Rydberg blockade on an 8-site patch of the kagome lattice, at detuning Δ = 6

8 atoms sit on a triangular grid of spacing 1 (dots are empty):
 1   2   3   .
   4   .   5
 .   6   7   8
A radius of 1.3 blockades 10 pairs: 1–2, 1–4, 2–3, 2–4, 3–5, 4–6, 5–7, 5–8, 6–7, 7–8. No such pair may be doubly excited. In units of half the Rabi frequency, H = −Σ σˣᵢ − Δk on the allowed configurations, where k counts excited atoms and Δ = 6. Bound the lowest energy E₀.

Bounds, including those on Hψ/ψ, ⟨k⟩ and the cliques' levels, are rounded outwards (lower ones down, upper ones up). Widths come from the printed bounds.

Keeping the blockade only inside the cliques {1,2,4}, {3}, {5,7,8}, {6} enlarges the space, which can only lower the energy. Each clique is then a superatom whose drive grows as √size, with lowest level −(6 + √(36 + 4×3))/2 > −6.465 and −(6 + √(36 + 4×1))/2 > −6.163, so E₀ ≥ −2×6.465 − 2×6.163 = −25.256.

Off-diagonal elements are ≤ 0, so E₀ ≥ min Hψ/ψ for any ψ > 0 (Barta). The N(k) configurations with k excitations leave at most F(k) atoms free to be excited. Take ψ = 3.1ᵏ. Then Hψ/ψ (last column) is lowest for an excited set that leaves the most free:
k | N | such a set | its free atoms | F | −k/3.1 − 6k − 3.1F ≥
0 | 1 | {} | {1…8} | 8 | −24.8
1 | 8 | {1} | {3,5,6,7,8} | 5 | −21.83
2 | 18 | {1,3} | {6,7,8} | 3 | −21.95
3 | 10 | {1,3,6} | {8} | 1 | −22.07
4 | 1 | {1,3,6,8} | {} | 0 | −25.3
So this ψ gives E₀ ≥ −25.30. From above, ψ = 15ᵏ weights the rows by N×225ᵏ, mostly k = 3 (4.25%) and k = 4 (95.71%). The unrounded weights give ⟨k⟩ ≥ 3.956, so E₀ ≤ −(6 + 2/15)⟨k⟩ ≤ −24.26.

Now let ψ be any function of k. Barta gives E₀ ≥ −24.68 if every ratio r(k) = ψ(k+1)/ψ(k) has F(k)r(k) ≤ 24.68 − 6k − k/r(k−1). Rounding each down:
  r(0) = 24.68/8 → 3.085
  r(1) = (24.68 − 6 − 1/3.085)/5 → 3.671
  r(2) = (24.68 − 12 − 2/3.671)/3 → 4.045
  r(3) = (24.68 − 18 − 3/4.045)/1 → 5.938
and finally 24.68 − 24 − 4/5.938 ≈ 0.0064 ≥ 0. This is a tridiagonal eigenproblem with squared off-diagonals (k+1)F(k) = 8, 10, 9, 4. Rayleigh's upper bound replaces F(k) by its mean (k+1)N(k+1)/N(k), giving 8, 2²×18/8 ≈ 9.00, 3²×10/18 ≈ 5.00, 4²×1/10 ≈ 1.60.

Or each excited atom brings its own factor:
atoms | neighbours | factor | true occupation ≈
1, 8 | 1: {2,4} | 5.86 | 0.97
3, 6 | 3: {2,5} | 5.87 | 0.97
2, 4, 5, 7 | 2: {1,3,4} | 0.31 | <0.0001
Of the 38 configurations, none is worse than the first of these three:
  none excited, all free: −2×5.86 − 4×0.31 − 2×5.87 ≥ −24.700
  {1,3,6,8} excited, none free: −24 − 2/5.86 − 2/5.87 ≥ −24.683
  {2,5,6} excited, none free: −18 − 2/0.31 − 1/5.87 ≥ −24.622
So E₀ ≥ −24.700, against −25.30 with one factor.

Barta's and Rayleigh's bounds, each optimized separately, with parameters counted after symmetry and widths relative to the 0.649533 that driving provably gains below −24:
  ψ(k), from the two tridiagonal eigenvalues (4 parameters): [−24.6743, −24.2735], 62%
  a factor per excited atom (3 parameters): [−24.6822, −24.6495], 5.0%
  × a function of k (6 parameters): [−24.65035, −24.64953], 0.13%
  × a factor per free atom (8 parameters): [−24.649556, −24.649533], 0.0035%
  × pair factors at distance 2 in the blockade graph (9 parameters): [−24.649551, −24.649533], 0.0028%
  eigenvector (all 38 configurations): [−24.649534, −24.649533]

Eigenvectors also give E₀ ≥ −23.6764 at Δ = 5.75 and −25.6248 at 6.25. By concavity in Δ, the ground state's ⟨k⟩ lies between 4(24.649533 − 23.6764) = 3.892532 and 4(25.6248 − 24.649533) = 3.901068. So a measurement finds the one maximum independent set with probability ≥ ⟨k⟩ − 3 ≥ 0.892532 (numerically 0.90).